A one-dimensional complex A₆B with contact forces

The real line holds six bosons A of mass 1 and charge −1 and one particle B of mass 1 and charge 6. H = Σpᵢ²/2mᵢ + Σgᵢⱼδ(xᵢ − xⱼ) over 21 pairs (ħ = 1), with the charges' products g(AA) = 1 and g(AB) = −6. Is A₆B stable, and where is the bottom E of its spectrum?

Decimal bounds are rounded outwards (lower ones down, upper ones up). Percentages come from the printed bounds.

A pair of reduced mass μ has the cusp exp(−κ|x|), with κ = −μg: κ(AA) = −1 × 1/2 = −1/2 and κ(AB) = 6 × 1/2 = 3. So AB is bound at −½ × 3 × 6 = −9.

Hall–Post: the internal kinetic energy is the sum of the pairs' relative ones with weights (mᵢ + mⱼ)/7, and each weight divides that pair's energy. Dropping the AA repulsion leaves E ≥ −6 × 9/(2/7) = −189.

Barta: E is at least the least Hψ/ψ of any positive ψ. The product ψ of the 21 cusps cancels every δ, and decays in each gap at the rate a = Σκ of the pairs spanning it. With vᵢ = −∂ᵢ ln ψ/mᵢ, the four orderings up to reflection have
ordering | a | v | Hψ/ψ = −Σ½mv² | probability
AAAAAAB | 1/2, 2, 9/2, 8, 25/2, 18 | −1/2, −3/2, −5/2, −7/2, −9/2, −11/2, 18 | −1/8 − 9/8 − 25/8 − 49/8 − 81/8 − 121/8 − 162 = −791/4 | 1/462
AAAAABA | 1/2, 2, 9/2, 8, 25/2, 1/2 | −1/2, −3/2, −5/2, −7/2, −9/2, 12, 1/2 | −1/8 − 9/8 − 25/8 − 49/8 − 81/8 − 72 − 1/8 = −371/4 | 6/77
AAAABAA | 1/2, 2, 9/2, 8, 2, 1/2 | −1/2, −3/2, −5/2, −7/2, 6, 3/2, 1/2 | −1/8 − 9/8 − 25/8 − 49/8 − 18 − 9/8 − 1/8 = −119/4 | 75/154
AAABAAA | 1/2, 2, 9/2, 9/2, 2, 1/2 | −1/2, −3/2, −5/2, 0, 5/2, 3/2, 1/2 | −1/8 − 9/8 − 25/8 − 25/8 − 9/8 − 1/8 = −35/4 | 100/231
The least value, in AAAAAAB, proves E ≥ −791/4 = −197.7500. The probabilities go as 1/Πa, halved for AAABAAA with no separate mirror image, and averaging gives E ≤ −1141/44 ≤ −25.9318.

The v need not be a gradient. Squaring ∂ᵢ + mᵢvᵢ proves E ≥ −max Σ½mv² whenever the separation speeds of two neighbours, before and after their exchange, add up to at least −2g: −2 for AA and 12 for AB. The optimum rounds to this, with v reversed and negated in mirror images.
ordering | v | Σ½mv²
AAAAAAB | 0, 0, −0.58, −1.58, −2.58, −3.58, 8.34 | 45.9306
AAAAABA | −0.16, −1.16, −2.16, −3.16, −4.16, 5.37, 5.45 | 45.9337
AAAABAA | −1.49, −2.49, −3.49, −4.49, 2.68, 5.15, 4.15 | 45.8439
AAABAAA | −2.83, −3.83, −4.83, 0, 4.83, 3.83, 2.83 | 46.0067
In AAAABAA, for instance, AA has 2 × (−1) = −2, AB has 7.17 + 4.83 = 12 with AAABAAA and BA has 2.47 + 9.53 = 12 with AAAAABA. Hence E ≥ −46.0067.

For an upper bound, let the rate in a gap depend freely on the two groups that it separates: a = 2.4 for A–A₅B, 12.1 for B–A₆, 5.2 for A₂–A₄B, 11.2 for AB–A₅, 7.8 for A₃–A₃B and 9.8 for A₂B–A₄.
ordering | probability, rounded to sum to 1 | v | Σ½mv² | contacts Σga
AAAAAAB | 0.0422 | −2.4, −2.8, −2.6, −2, −1.4, −0.9, 12.1 | 86.77 | 2.4 + 5.2 + 7.8 + 9.8 + 11.2 − 72.6 = −36.2
AAAAABA | 0.2125 | −2.4, −2.8, −2.6, −2, −1.4, 8.8, 2.4 | 54.76 | 2.4 + 5.2 + 7.8 + 9.8 − 67.2 − 14.4 = −56.4
AAAABAA | 0.4577 | −2.4, −2.8, −2.6, −2, 4.6, 2.8, 2.4 | 29.56 | 2.4 + 5.2 + 7.8 − 58.8 − 31.2 + 2.4 = −72.2
AAABAAA | 0.2876 | −2.4, −2.8, −2.6, 0, 2.6, 2.8, 2.4 | 20.36 | 2.4 + 5.2 − 46.8 − 46.8 + 5.2 + 2.4 = −78.4
The unrounded entries give E ≤ −34.4255, and sums of 3, 8 and 24 such functions, which lack in–out correlation between identical particles, give −34.6460, −35.0404 and −35.2523 (1.4 s).

Against E ≤ −35.2523, relative gaps are 436% for Hall–Post, 461% for Barta and 30% for the unrounded v, whose bound is −45.9156 (20 ms). Dropping the AA repulsion lowers that to −66.510.

The same bound on the fragments gives thresholds of at least −40.1328 for A + A₅B, at least −33.5323 for A₂ + A₄B, at least −26.1034 for A₃ + A₃B, at least −17.8769 for A₂B + A₄, −9 for AB + A₅ and 0 for B + A₆. The upper bound is not below the value for A + A₅B, so stability is left open.